Ground-state bootstrap of four planar rotors with nematic coupling

The angles φⱼ have period 2π, and nⱼ = −i ∂/∂φⱼ has no cut-off. H = n₁² + 0.5n₂² + n₃² + n₄² + V, with
  V = −2 cos φ₁ − 2 cos φ₃ + 2 cos φ₄ − cos(2φ₁ − 2φ₂) − cos(2φ₂ − 2φ₄) − cos(2φ₂ − 2φ₃).
Bound the ground energy E₀ on both sides.

Bounds are rounded outwards (lower ones down, upper ones up). Gaps and growth factors come from the printed numbers.

The ground state is invariant under φ₂ → φ₂ + π, (φ₁, φ₂, φ₃, φ₄) → (−φ₁, −φ₂, −φ₃, −φ₄), (φ₃, φ₄) → (φ₄ + π, φ₃ + π) and (φ₁, φ₃) → (φ₃, φ₁). For an angle θ, write i[H, θ] = 2κm with [θ, m] = i, and V′ = i[m, V]. The stationarity of m sin tθ is the recursion 2κt⟨m cos tθ m⟩ = ⟨V′ sin tθ⟩ − ½κt³⟨cos tθ⟩. For instance, at t = 1:
  θ = 2φ₁ − 2φ₂: κ = 6, m = (2n₁ − n₂)/6, V′ = (2 sin φ₁ + 3 sin(2φ₁ − 2φ₂) − sin(2φ₂ − 2φ₄) − sin(2φ₂ − 2φ₃))/3
    ⟨m cos θ m⟩ = (3 + 2⟨cos(φ₁ − 2φ₂)⟩ + ⟨cos(2φ₁ − 2φ₄)⟩ + ⟨cos(2φ₁ − 2φ₃)⟩ − 18⟨cos(2φ₁ − 2φ₂)⟩ − 2⟨cos(3φ₁ − 2φ₂)⟩ − 3⟨cos(4φ₁ − 4φ₂)⟩ − ⟨cos(2φ₁ − 4φ₂ + 2φ₃)⟩ − ⟨cos(2φ₁ − 4φ₂ + 2φ₄)⟩)/72
  θ = φ₁: κ = 1, m = n₁, V′ = 2 sin φ₁ + 2 sin(2φ₁ − 2φ₂)
    ⟨m cos θ m⟩ = 0.5 − 0.25⟨cos φ₁⟩ − 0.5⟨cos 2φ₁⟩ + 0.5⟨cos(φ₁ − 2φ₂)⟩ − 0.5⟨cos(3φ₁ − 2φ₂)⟩

For a real periodic F, H is the local energy ε = (H exp F)/exp F plus a positive form in the operators ∂ⱼ − ∂ⱼF. Take
  F = 0.8 cos φ₁ + 0.8 cos φ₃ − 0.8 cos φ₄ + 0.1 cos(2φ₁ − 2φ₂) + 0.1 cos(2φ₂ − 2φ₄) + 0.1 cos(2φ₂ − 2φ₃)
  ∂₁F = −0.8 sin φ₁ − 0.2 sin(2φ₁ − 2φ₂)
  ∂₂F = 0.2 sin(2φ₁ − 2φ₂) − 0.2 sin(2φ₂ − 2φ₄) − 0.2 sin(2φ₂ − 2φ₃)
  ∂₃F = −0.8 sin φ₃ + 0.2 sin(2φ₂ − 2φ₃)
  ∂₄F = 0.8 sin φ₄ + 0.2 sin(2φ₂ − 2φ₄)
  ε = −1.05 − 1.2 cos φ₁ − 1.2 cos φ₃ + 1.2 cos φ₄ + 0.32 cos 2φ₁ + 0.32 cos 2φ₃ + 0.32 cos 2φ₄ − 0.16 cos(φ₁ − 2φ₂) + 0.16 cos(2φ₂ − φ₄) − 0.16 cos(2φ₂ − φ₃) − 0.02 cos(2φ₁ − 2φ₄) − 0.02 cos(2φ₁ − 2φ₃) − 0.4 cos(2φ₁ − 2φ₂) − 0.4 cos(2φ₂ − 2φ₄) − 0.4 cos(2φ₂ − 2φ₃) − 0.02 cos(2φ₃ − 2φ₄) + 0.16 cos(3φ₁ − 2φ₂) − 0.16 cos(2φ₂ − 3φ₄) + 0.16 cos(2φ₂ − 3φ₃) + 0.03 cos(4φ₁ − 4φ₂) + 0.02 cos(2φ₁ − 4φ₂ + 2φ₃) + 0.02 cos(2φ₁ − 4φ₂ + 2φ₄) + 0.03 cos(4φ₂ − 4φ₄) + 0.02 cos(4φ₂ − 2φ₃ − 2φ₄) + 0.03 cos(4φ₂ − 4φ₃)
A sum of squares proves ε ≥ −5, so E₀ ≥ −5.

At level L, an operator O combines products of up to L of V's exponentials, and of up to L − 1 with one nⱼ. Every state has ⟨O†O⟩ ≥ 0, and the ground state is stationary and has ⟨O†[H, O]⟩ ≥ 0 too. The least and greatest ⟨H⟩ that they allow bound E₀, by exactly checked semidefinite duals. The gap is from the lower bound to the best trial energy, relative to the energy gained from V, −E₀ ≈ 3.65.

L | operators | lower, from ⟨O†O⟩ alone | lower | upper | gap | seconds
1 | 17 | −4.58 | −4.20 | none | 0.15 | 0.2
2 | 137 | −3.698 | −3.675 | 0.50 | 0.0074 | 47

Trial states give E₀ ≤ −3.47 (a product state) and E₀ ≤ −3.648 (all |nⱼ| ≤ 6). With constraints left out at level 2:

restriction | lower | distance from the best trial energy grows by
no exponential multiplies an nⱼ | −3.746 | ×3.6
only multiples of one term's angle | −3.739 | ×3.4
no new operator uses φ₁, φ₃ or φ₄ | −3.90 | ×9.3

The constraints bound other means too. The last two columns are uncertified.

mean of | certified at level 2, with ⟨H⟩ ≤ the trial energy | an optimum of ⟨O†O⟩ ≥ 0 at level 1 | product state
cos(2φ₁ − 2φ₂) | [0.251, 0.322] | 0.45 | 0.19
cos φ₁ | [0.766, 0.792] | 0.78 | 0.79
n₁² | [0.510, 0.570] | 0.40 | 0.52
n₁n₂ | [−0.139, −0.083] | −0.070 | 0 within 10⁻⁴

Second-order perturbation theory gives −6.25, which is provably too low. The harmonic approximation min V + ½Σω, with min V ≈ −9 and ω ≈ 1.48, 3.46, 3.46, 4.67, gives −2.465, which is provably too high.